The saturation field of the spin-½ Heisenberg orthogonal-dimer chain

Each cell n ∈ ℤ has spins aₙ, bₙ, cₙ and dₙ of length ½ (ħ = 1), and

H = H₀ − h Sᶻ_total, with H₀ = Σₙ [aₙ·bₙ + aₙ·cₙ + bₙ·dₙ + cₙ·dₙ + bₙ·cₙ + dₙ·aₙ₊₁].

Bracket h_sat, the least h at which the polarized state is a ground state.

Upper bounds are rounded up.

The polarized state has ⟨H₀⟩ = 1.5 per cell. A magnon (one spin lowered by a step) of momentum k costs an eigenvalue of h + T, where the Hermitian matrix T has

T_aa = −1.5, T_bb = −1.5, T_cc = −1.5, T_dd = −1.5, T_ab = 0.5, T_ac = 0.5, T_ad = 0.5 e^(−ik), T_bc = 0.5, T_bd = 0.5, T_cd = 0.5.

With u = cos k, det(h + T) = (h − 2)(h³ − 4h² + 4h + 0.5u − 0.5). This is h(h − 2)³ at k = 0 and (h − 2)(h − 1)(h² − 3h + 1) at k = π. Over all k, the largest root in h occurs at k = π. Below it a magnon lowers the energy, so h_sat ≥ h₁ = (3 + √5)/2 ≈ 2.61803.

For each spin let ν = ½ − Sᶻ and β = S⁺. Then, summing the quadratic form over sites, H = const + β†(h + T)β + V, with

V = Σₙ [ν(aₙ)ν(bₙ) + ν(aₙ)ν(cₙ) + ν(bₙ)ν(dₙ) + ν(cₙ)ν(dₙ) + ν(bₙ)ν(cₙ) + ν(dₙ)ν(aₙ₊₁)].

Every part is nonnegative at h₁, so h_sat = h₁ exactly.

For comparison, H is the sum of the translates of

K = a₁·b₁ + a₁·c₁ + b₁·d₁ + c₁·d₁ + b₁·c₁ + d₁·a₂ − h[(1/2) (aᶻ₁ + aᶻ₂) + bᶻ₁ + cᶻ₁ + dᶻ₁],

whose polarized state lies below all its states with 1, 2, 3 and 4 magnons beyond h ≈ 2.781, 2.330, 1.513 and 0.731 respectively (no larger number needs more than the highest of these), so h_sat ≤ 2.781. Adding to K the best terms that cancel between translates gives 2.61804.

With coupling g on dₙ·aₙ₊₁, the cluster a₁…c₂ confirms each h₁ as h_sat to 0.00001:

g | h₁ | reached at
−1 | 2 | every k
0.25 | (9 + √65)/8 ≈ 2.1328 | k = π
0.5 | (5 + √17)/4 ≈ 2.2808 | k = π
1.5 | 3 | k = π
2 | 2 + √2 ≈ 3.4142 | k = π
3 | (5 + √13)/2 ≈ 4.3028 | k = π